Handy–Bessis bounds for the well 0.25x⁶ + x⁴ + x³ − 0.5x

A particle on the whole line has H = p² + V, with V = 0.25x⁶ + x⁴ + x³ − 0.5x and ħ = 2m = 1. Bound the lowest level, E₀.

Bounds, including derived ones, are rounded outwards (lower ones down, upper ones up). Widths come from the printed numbers.

The lowest state has no node, so μₜ = ∫xᵗψ dx are the moments of a positive measure. For a test function h, (H − E)h = R with
  R = −h″ + (0.25x⁶ + x⁴ + x³ − 0.5x − E)h.
At E = E₀, ∫Rψ dx = 0. Taking h = xᵗ gives
  0.25μₜ₊₆ + μₜ₊₄ + μₜ₊₃ − 0.5μₜ₊₁ − Eμₜ − t(t − 1)μₜ₋₂ = 0
With μ₀ = 1, in terms of E, μ₁, μ₂, μ₃, μ₄ and μ₅,
  μ₆ = 4E + 2μ₁ − 4μ₃ − 4μ₄
  μ₇ = 4Eμ₁ + 2μ₂ − 4μ₄ − 4μ₅
  μ₈ = 8 − 16E − 8μ₁ + 4Eμ₂ + 18μ₃ + 16μ₄ − 4μ₅
  μ₉ = −16E + 16μ₁ − 16Eμ₁ − 8μ₂ + 16μ₃ + 4Eμ₃ + 34μ₄ + 16μ₅

Their Hankel matrix must be positive. For instance,
  μ₄μ₆ − μ₅² = 4Eμ₄ + 2μ₁μ₄ − 4μ₃μ₄ − 4μ₄² − μ₅² ≥ 0
Where that fails, some h has R > 0, which the integral above forbids at E₀. At E = 0.8,
  h = x⁴ − 7x² − 0.3x + 14
  h″ = 12x² − 14
  R = 0.25x¹⁰ − 0.75x⁸ + 0.925x⁷ − 3.5x⁶ − 7.8x⁵ + 12.9x⁴ + 17.5x³ − 6.25x² − 6.76x + 2.8
R is positive, with minimum 0.43 at x ≈ 0.429. As h > 0 too, the local energy E + R/h exceeds E, and E₀ > 0.8 (Barta).
At E = 1.5,
  h = x⁶ − 14x⁴ − 2x³ + 67x² + 10x − 100
  h″ = 30x⁴ − 168x² − 12x + 134
  R = 0.25x¹² − 2.5x¹⁰ + 0.5x⁹ + 2.75x⁸ − 14x⁷ + 38.5x⁶ + 84x⁵ − 98x⁴ − 130.5x³ + 62.5x² + 47x + 16
R is positive, with minimum 3.7 at x ≈ 1.09. Here h changes sign at x ≈ −1.86 and 1.51. Kept only where h < 0, so that hR < 0, the test function is a trial state of energy below E, so E₀ < 1.5.
The table has the best bounds found as more moments are used, each with an exactly checked h. Diagonalization guides the search for E. The interval's width is relative to the first excitation energy, E₁ − E₀ ≈ 3.01.

moments up to | matrix size | E₀ | width | seconds
x⁶ | 4 | ≥ −0.2 | — | 0.01
x⁸ | 5 | ≥ −0.2 | — | 0.02
x¹⁰ | 6 | ≥ 0.88 | — | 0.02
x¹² | 7 | [0.95, 1.37] | 0.14 | 0.04
x¹⁴ | 8 | [0.96, 1.24] | 0.093 | 0.04
x¹⁶ | 9 | [1.131, 1.23] | 0.033 | 0.05
x²⁰ | 11 | [1.139, 1.1488] | 0.0033 | 0.06
x²⁴ | 13 | [1.1447, 1.14554] | 2.8×10⁻⁴ | 0.08
x²⁸ | 15 | [1.145205, 1.14538] | 5.8×10⁻⁵ | 0.1
x³² | 17 | [1.145243, 1.145258] | 5.0×10⁻⁶ | 0.2
x⁴⁰ | 21 | [1.14525248, 1.14525277] | 9.6×10⁻⁸ | 0.4

Any positive factor may multiply both the measure and the test function, which changes the recursion. With moments up to x¹⁴, and factors scaled to the diagonalized state's size:

factor | E₀ | width
exp(−0.3x²) | [1.08, 1.163] | 0.028
exp(−0.8x²) | [1.130, 1.189] | 0.020
exp(−2x²) | [1.121, 1.24] | 0.040
exp(−0.2x⁴) | ≤ 1.30 | —
exp(−0.4x⁴) | ≤ 1.173 | —
exp(−x⁴) | ≤ 1.35 | —

With the factor exp(−0.8x²),
  R = −h″ + 3.2xh′ + (0.25x⁶ + x⁴ + x³ − 2.56x² − 0.5x + 1.6 − E)h
  0.25μₜ₊₆ + μₜ₊₄ + μₜ₊₃ − 2.56μₜ₊₂ − 0.5μₜ₊₁ + [1.6(2t + 1) − E]μₜ − t(t − 1)μₜ₋₂ = 0
At E = 1.125,
  h = x⁸ + x⁷ − 4x⁶ − 10x⁴ − 15x³ + 32.8x² − 5x + 139.8
  h′ = 8x⁷ + 7x⁶ − 24x⁵ − 40x³ − 45x² + 65.6x − 5
  h″ = 56x⁶ + 42x⁵ − 120x⁴ − 120x² − 90x + 65.6
  R = 0.25x¹⁴ + 0.25x¹³ + 2x¹¹ − 8.06x¹⁰ − 10.81x⁹ + 34.015x⁸ − 1.375x⁷ − 56.35x⁶ + 29.2x⁵ + 45.582x⁴ − 14.925x³ − 9.888x² + 1.725x + 0.805
R is positive, with minimum 0.053 at x ≈ −0.322. Also h > 0, so E₀ > 1.125.
At E = 1.21,
  h = x⁶ − 6x⁵ + 40x⁴ + 38x³ − 73x² + 10x − 340
  h′ = 6x⁵ − 30x⁴ + 160x³ + 114x² − 146x + 10
  h″ = 30x⁴ − 120x³ + 480x² + 228x − 146
  R = 0.25x¹² − 1.5x¹¹ + 11x¹⁰ + 4.5x⁹ + 13.19x⁸ + 95.36x⁷ − 199.81x⁶ − 278.62x⁵ + 335.48x⁴ + 170.52x³ − 110.27x² − 22.1x + 13.4
R is positive, with minimum 1.4 at x ≈ −0.516. Here h changes sign at x ≈ −2.05 and 1.80, so E₀ < 1.21.

moments up to | E₀ with this factor | width | seconds
x⁶ | ≥ −0.5 | — | 0.01
x⁸ | [0.82, 2.1] | 0.43 | 0.02
x¹⁰ | [0.88, 1.24] | 0.12 | 0.02
x¹² | [1.06, 1.194] | 0.045 | 0.03
x¹⁴ | [1.130, 1.189] | 0.020 | 0.03
x¹⁶ | [1.1413, 1.153] | 0.0039 | 0.05
x²⁰ | [1.1446, 1.1459] | 4.3×10⁻⁴ | 0.07
x²⁴ | [1.14514, 1.14532] | 6.0×10⁻⁵ | 0.08
x²⁸ | [1.145247, 1.145264] | 5.6×10⁻⁶ | 0.2
x³² | [1.1452516, 1.14525300] | 4.7×10⁻⁷ | 0.2
x⁴⁰ | [1.14525256, 1.14525258] | 6.6×10⁻⁹ | 0.4

E₀ is concave in the coefficient of x in V, with slope ⟨x⟩. The same method gives E₀ ≥ 1.1549986 at −0.7 and E₀ ≥ 1.1268056 at −0.3. The chords to E₀ ≤ 1.14525258 at −0.5 put ⟨x⟩ in [−0.093, −0.048], and diagonalization gives −0.070.

Perturbation theory about the oscillator 2.56x², whose lowest state is exp(−0.8x²), multiplies that state by 1 + h₁ + h₂ + …, with
  h₁ = (−19200x + 96483x² − 51200x³ − 53400x⁴ − 6400x⁶)/491520
Its partial sums, of the terms as rounded, compare with the best bounds on E₀ as follows.

order | energy term | sum | (sum − nearer bound)/(E₁ − E₀)
0 and 1 | 98911/81920 ≈ 1.2074 | 1.2074 | 0.021
2 | ≈ −0.1295 | 1.0779 | −0.022
3 | ≈ 0.3092 | 1.3871 | 0.080
4 | ≈ −1.4822 | −0.0951 | −0.41
5 | ≈ 10.2158 | 10.1207 | 3.0
6 | ≈ −96.5670 | −86.4463 | −29

Let E* be the lowest level for V = 0.25x⁶ + x⁴ + 0.5x³ − 0.5x. With test functions exp(−0.8x²) h,
  R = −h″ + 3.2xh′ + (0.25x⁶ + x⁴ + 0.5x³ − 2.56x² − 0.5x + 1.6 − E)h
  0.25μₜ₊₆ + μₜ₊₄ + 0.5μₜ₊₃ − 2.56μₜ₊₂ − 0.5μₜ₊₁ + [1.6(2t + 1) − E]μₜ − t(t − 1)μₜ₋₂ = 0
  μ₆ = −6.4 + 4E + 2μ₁ + 10.24μ₂ − 2μ₃ − 4μ₄
  μ₇ = −19.2μ₁ + 4Eμ₁ + 2μ₂ + 10.24μ₃ − 2μ₄ − 4μ₅
  μ₈ = 33.6 − 16E − 8μ₁ − 72.96μ₂ + 4Eμ₂ + 10μ₃ + 26.24μ₄ − 2μ₅
At E = 1.05,
  h = x⁶ − 10x⁴ − 5x³ + 30x² + 8x + 110
  h′ = 6x⁵ − 40x³ − 15x² + 60x + 8
  h″ = 30x⁴ − 120x² − 30x + 60
  R = 0.25x¹² − 1.5x¹⁰ − 0.75x⁹ − 5.06x⁸ − 8.5x⁷ + 100.35x⁶ + 40.8x⁵ − 123.8x⁴ − 31.23x³ + 42.9x² + 5x + 0.5
R is positive, with minimum 0.36 at x ≈ −0.0559. Also h > 0, so E* > 1.05.
At E = 1.23,
  h = x⁴ + 0.4x³ − 1.6x² − 0.5x − 7.6
  h′ = 4x³ + 1.2x² − 3.2x − 0.5
  h″ = 12x² + 2.4x − 3.2
  R = 0.25x¹⁰ + 0.1x⁹ + 0.6x⁸ + 0.775x⁷ − 5.86x⁶ − 2.824x⁵ + 9.216x⁴ + 2.268x³ − 3.126x² − 0.385x + 0.388
R is positive, with minimum 0.063 at x ≈ 0.413. Here h changes sign at x ≈ −2.01 and 1.84, so E* < 1.23.
Moments up to x⁴⁰ put E* in [1.16305617, 1.16305619], and E* − E₀ in [0.01780359, 0.01780363].